Which solvable potential comes closest to a hollow Gaussian well in two dimensions?

In the continuum in two dimensions, H = −∇² + V(r) (ħ = 1, mass ½), with V(r) = −6r²e^(−r²). With n radial nodes, bound the levels (n = 0, m = 0) and (n = 0, |m| = 1) by pointwise comparison with solvable potentials. Errors, in brackets, are relative to the binding energy.

Bounds are rounded outwards (lower ones down, upper ones up). Errors and the gap come from the printed numbers.

Let U be V plus the centrifugal term. If U − W ≥ c everywhere, min–max puts each level above c plus W's level, and U − W ≤ c puts it below. Each c is proved in interval arithmetic, for rounded parameters. Only some of the forms tried are listed. On each side the last is the best, leaving aside any that barely improves on a simpler one. Errors are measured from the middle of the node count's interval.

For n = 0, m = 0, U = −6r²e^(−r²) − 0.25/r², and a validated node count gives −0.8682 < E < −0.8681.
- The Pöschl–Teller form, W = α²s(s − 1)/sinh²(αr) − α²b(b + 1) sech²(αr), has the level −α²(b − s − 2n)² if b > s + 2n. With α = 0.47, s = 0.5 and b = 3.1: W = −0.055225/sinh²(0.47r) − 2.807639 sech²(0.47r) and U − W ≥ −0.0107, tightest at r ≈ 1.1 and ∞. Adding −(0.47·2.6)² ≈ −1.4933 gives E ≥ −1.504 (73%).
- The pseudoharmonic form, W = s(s − 1)/r² + b²r², has the level b(4n + 2s + 1). With s = 1.16 and b = 0.796: W = 0.1856/r² + 0.633616r² and U − W ≤ −2.9419, tightest at r ≈ 0.60 and 1.7. Adding 0.796·3.32 ≈ 2.6427 gives E ≤ −0.299 (66%).
The gap is 139%. This is how far the two best curves lie from U:
r | 0.24 | 0.64 | 1.2 | 2 | 3.1
probability inside r | 2% | 15% | 49% | 86% | 98%
Pöschl–Teller, below | 2.44 | 0.93 | 0.02 | 0.85 | 0.54
pseudoharmonic, above | 4.98 | 0.01 | 0.32 | 0.14 | 3.20

For n = 0, |m| = 1, U = −6r²e^(−r²) + 0.75/r², and a validated node count gives −0.01327 < E < −0.01326.
- The search found no useful lower bound of this kind.
- Pseudoharmonic, with s = 66 and b = 0.00071: W = 4290/r² + 0.0000005041r² and U − W ≤ −0.09299, tightest at r ≈ 300. Adding 0.00071·133 ≈ 0.09443 gives E ≤ 0.0015 (111%).